Casimir bounds for Ni₉Cu₄ as a ring of 12 with one edge capped

Sites 1, 2, 3, 5, 7, 8, 10, 12, 13 are Ni²⁺ (s = 1); sites 4, 6, 9, 11 are Cu²⁺ (s = 1/2). H = Σ J Sᵢ·Sⱼ over 14 bonds (model values, cm⁻¹):
J = 20 on 1–2, 3–4, 4–5, 5–6, 6–7, 7–8, 8–9, 9–10, 10–11, 11–12
J = −8 on 1–12, 2–3
J = −4 on 1–13, 2–13
Bound E₀, the lowest of its 314,928 energies, by splitting H into solvable pieces.

Bounds, including those in the coupled state's steps, are rounded outwards (lower ones down, upper ones up). Gaps, the slack and its shares come from the printed numbers.

If H is a sum of pieces, E₀ is at least the sum of their lowest eigenvalues. S(A) sums the spins on the sites A, so S(A)² = Σ s(s+1) + 2Σ Sᵢ·Sⱼ. Two such spins of sizes a and b, coupled to c (written a ⊗ b → c), have S(A)·S(B) = [c(c+1) − a(a+1) − b(b+1)]/2. Images are under (1 2)(3 12)(4 11)(5 10)(6 9)(7 8).

Minimizing each bond, E₀ ≥ −2×20×1×(1 + 1) − 2×8×1×1 − 2×4×1×1 − 8×20×(1/2)×(1 + 1) = −264. That would need S₄·S(3,5) = −2×1 = −2, below its minimum −1.5.

A star is a site with some of its neighbours. A linear program shares the couplings among stars:
  20 S₄·S(3,5) ≥ −20×(1/2)×(2 + 1) = −30; likewise S₁₁·S(10,12)
  20 S₆·S(5,7) ≥ −20×(1/2)×(2 + 1) = −30; likewise S₉·S(8,10)
  20 S₁·S₂ ≥ −20×1×(1 + 1) = −40
  −8 S₁·S₁₂ ≥ −8×1×1 = −8; likewise S₂·S₃
  −4 S₁·S₁₃ ≥ −4×1×1 = −4; likewise S₂·S₁₃
  20 S₇·S₈ ≥ −20×1×(1 + 1) = −40
So E₀ ≥ −2×30 − 2×30 − 40 − 2×8 − 2×4 − 40 = −224. Triangles such as S(1,2,13)² gain nothing.

S(A)², S(B)² and S(A)·S(B) commute, so mixed pieces are solvable too, bonded or not:
  20 S₄·S(3,5) ≥ −20×(1/2)×(2 + 1) = −30; likewise S₁₁·S(10,12)
  20 S₆·S(5,7) ≥ −20×(1/2)×(2 + 1) = −30; likewise S₉·S(8,10)
  −4 S₁₃·S(1,2) + 10 S(1,2)² is least at 1 ⊗ 0 → 1: −4×0 + 10×0 = 0
  −8 S₁·S₁₂ ≥ −8×1×1 = −8; likewise S₂·S₃
  20 S₇·S₈ ≥ −20×1×(1 + 1) = −40
Subtract the squares' s(s+1) terms, 20×2 = 40. So E₀ ≥ −2×30 − 2×30 − 2×8 − 40 − 40 = −216.

Any state's mean energy bounds E₀ from above. A collinear state with 2, 3, 5, 7, 9, 11 down frustrates 2–13 and gives −2×20 − 8×10 − 2×8 − 4 + 4 = −136. In a coupled state Sᵢ acts as gᵢS(A) (projection theorem), with g = 1 at first. Joining A to B adds the energy K times the product S(A)·S(B), where K = Σ J gᵢgⱼ over the bonds between them:
  Align S(7,9) to 3/2: g = 1/3 for s = 1/2 and 2/3 for s = 1.
  S₅ with S₆, 1 ⊗ 1/2 → 1/2: product (0.75 − 2 − 0.75)/2 = −1, K = 20, energy −20; g scales by (2 − 1)/0.75 = 4/3 and −1/3.
  S(7,9) with S₈, 3/2 ⊗ 1 → 1/2: product (0.75 − 3.75 − 2)/2 = −2.5, K = 20×(2/3) + 20×(1/3) = 20, energy −50; g scales by (3.75 − 2.5)/0.75 = 5/3 and −2/3.
  S₃ with S(5,6), 1 ⊗ 1/2 → 3/2: product (3.75 − 2 − 0.75)/2 = 0.5, K = 0, energy 0; g scales by (2 + 0.5)/3.75 = 2/3 and 1/3.
  S(3,5,6) with S₄, 3/2 ⊗ 1/2 → 1: product (2 − 3.75 − 0.75)/2 = −1.25, K = 20×(2/3) + 20×(4/9) = 200/9, energy −250/9; g scales by (3.75 − 1.25)/2 = 5/4 and −1/4.
  S(7,8,9) with S₁₀, 1/2 ⊗ 1 → 1/2: product (0.75 − 0.75 − 2)/2 = −1, K = 20×(5/9) = 100/9, energy −100/9; g scales by (0.75 − 1)/0.75 = −1/3 and 4/3.
  S₂ with S(3,4,5,6), 1 ⊗ 1 → 2: product (6 − 2 − 2)/2 = 1, K = −8×(5/6) = −20/3, energy −20/3; g scales by 1/2 and 1/2.
  S(7,8,9,10) with S₁₂, 1/2 ⊗ 1 → 3/2: product (3.75 − 0.75 − 2)/2 = 0.5, K = 0, energy 0; g scales by (0.75 + 0.5)/3.75 = 1/3 and 2/3.
  S₁ with S(2…6), 1 ⊗ 2 → 1: product (2 − 2 − 6)/2 = −3, K = 20×(1/2) = 10, energy −30; g scales by (2 − 3)/2 = −1/2 and 3/2.
  S(1…6) with S₁₁, 1 ⊗ 1/2 → 3/2: product (3.75 − 2 − 0.75)/2 = 0.5, K = 0, energy 0; g scales by (2 + 0.5)/3.75 = 2/3 and 1/3.
  S(1…6,11) with S(7,8,9,10,12), 3/2 ⊗ 3/2 → 0: product (0 − 3.75 − 3.75)/2 = −3.75, K = −8×(−1/3)×(2/3) + 20×(−10/81)×(−5/72) + 20×(1/3)×(4/9) + 20×(1/3)×(2/3) = 6821/729, energy < −35.087.
So E₀ ≤ −20 − 50 − 250/9 − 100/9 − 20/3 − 30 − 35.087 < −180.64, with S = 1 carried by S₁₃.

method | certified E₀ | relative gap to −197.34
14 bonds | ≥ −264.00 | 34%
+ 19 stars | ≥ −224.00 | 14%
+ 1 triangle | ≥ −224.00 | 14%
8 pieces as above | ≥ −216.00 | 9.5%
SDP, ⟨O†O⟩ ≥ 0 for O linear in the spins (42 moments, <0.1 s) | ≥ −308.72 | 56%
SDP, O quadratic (1457 moments, 2 s) | ≥ −199.19 | 0.94%
collinear | ≤ −136.00 | 31%
coupled | ≤ −180.64 | 8.5%
matrix-product state (80 multiplets kept, S = 1, 0.8 s) | ≤ −197.34 | 0

Uncertified ⟨Sᵢ·Sⱼ⟩, averaged over images, in the matrix-product state (coupled state in brackets): −1.801 (−1.500) on 1–2, 0.763 (0.833) on 1–12, 0.032 (0.000) on 1–13, −0.736 (−0.833) on 3–4, −0.722 (−0.556) on 4–5, −0.818 (−0.778) on 5–6, −0.581 (−0.433) on 6–7, −1.728 (−1.667) on 7–8. The last split's slack, −197.34 + 216 = 18.66, divides among its pieces by how far their means in that state (from unrounded correlations) exceed their minima:
piece | mean | minimum | share with images
20 S₇·S₈ | −34.6 | −40 | 29%
20 S₆·S(5,7) | −28.0 | −30 | 21%
−8 S₁·S₁₂ | −6.1 | −8 | 20%
−4 S₁₃·S(1,2) + 10 S(1,2)² | 3.7 | 0 | 20%
20 S₄·S(3,5) | −29.16 | −30 | 9%
Rounding makes the shares total 99%.